Temple and Schur bounds for Cu₄ as a cubane

All 4 sites are Cu²⁺ (s = 1/2). H = Σ J Sᵢ·Sⱼ over 6 bonds (model values, cm⁻¹):
J = 120 on 1–3
J = 110 on 2–3
J = 100 on 1–2, 1–4, 3–4
J = 80 on 2–4
Bound E(S), the lowest energy of total spin S, and find the ground state's spin.

Bounds are rounded outwards (lower ones down, upper ones up), and the terms of Schur's sum are rounded up. Errors and differences come from the printed numbers.

With S(…) summing spins, H is H₀ = 120 S₁·S₃ + 80 S₂·S₄ + 100 S(1,3)·S(2,4) plus V = 10 S₂·S₃. If S(1,3) and S(2,4) have spins a and b, H₀ has Kambe's levels ε = 10 a(a+1) − 10 b(b+1) + 50 S(S+1) − 150. Also 10 S₂·S₃ ≥ −10×(1/2)×(1/2 + 1) = −7.5.

By Weyl, a sector's nth level is at least its nth ε − 7.5; ρ is this bound for n = 2. Its first Kambe state has ⟨H⟩ = η ≥ E, where each bond of V adds J × projection factors × the dot product of the groups it joins. V's squared elements w to other states follow from 6j symbols, and only nonzero ones are listed. Temple gives E ≥ η − Σw/(ρ − η) if η < ρ. The Schur complement gives E ≥ L if L < ρ and Σ w/(ε − 7.5 − L) ≤ η − L.

S = 1, 3 multiplets: (a, b) = (0, 1) at ε = −70, (1, 1) at −50, (1, 0) at −30.
  η = −70 + 0 = −70, and ρ = −57.5.
  To (1, 1) at −50: w = 10²×1/8 = 12.5
  To (1, 0) at −30: w = 10²×1/16 = 6.25
  Temple: E ≥ −70 − 18.75/12.5 ≥ −71.500.
  Schur: L = −71.105 works, as 12.5/13.605 + 6.25/33.605 ≤ 0.9188 + 0.186 = 1.1048 ≤ 1.105.

S = 0, 2 multiplets: (a, b) = (0, 0) at ε = −150, (1, 1) at −150.
  η = −150 + 0 = −150. The lowest ε is degenerate, so Weyl's E ≥ −157.5 stands.

Diagonalization certifies −70.9293 ≤ E(1) ≤ −70.9292. Errors from that upper end, relative to η − E ≈ −70 + 70.9292 = 0.9292, with Schur and Ritz keeping the lowest Kambe states exactly:
  Weyl: ≥ −77.5 (707%)
  Temple: ≥ −71.500 (61%)
  1 state: ≥ −71.105 (19%), ≤ −70 (100%)
  2 states: ≥ −70.984 (5.9%), ≤ −70.687 (26%)
With the true second level, about −52.21, in place of ρ, Temple's formula would give −70 − 18.75/17.79 ≈ −71.054, an error of 13%.

For other spins Weyl gives E(2) ≥ 142.5 from (1, 1). So S = 0 is lowest, by between −70.9293 + 150 = 79.0707 and −70.9292 + 157.5 = 86.5708 cm⁻¹.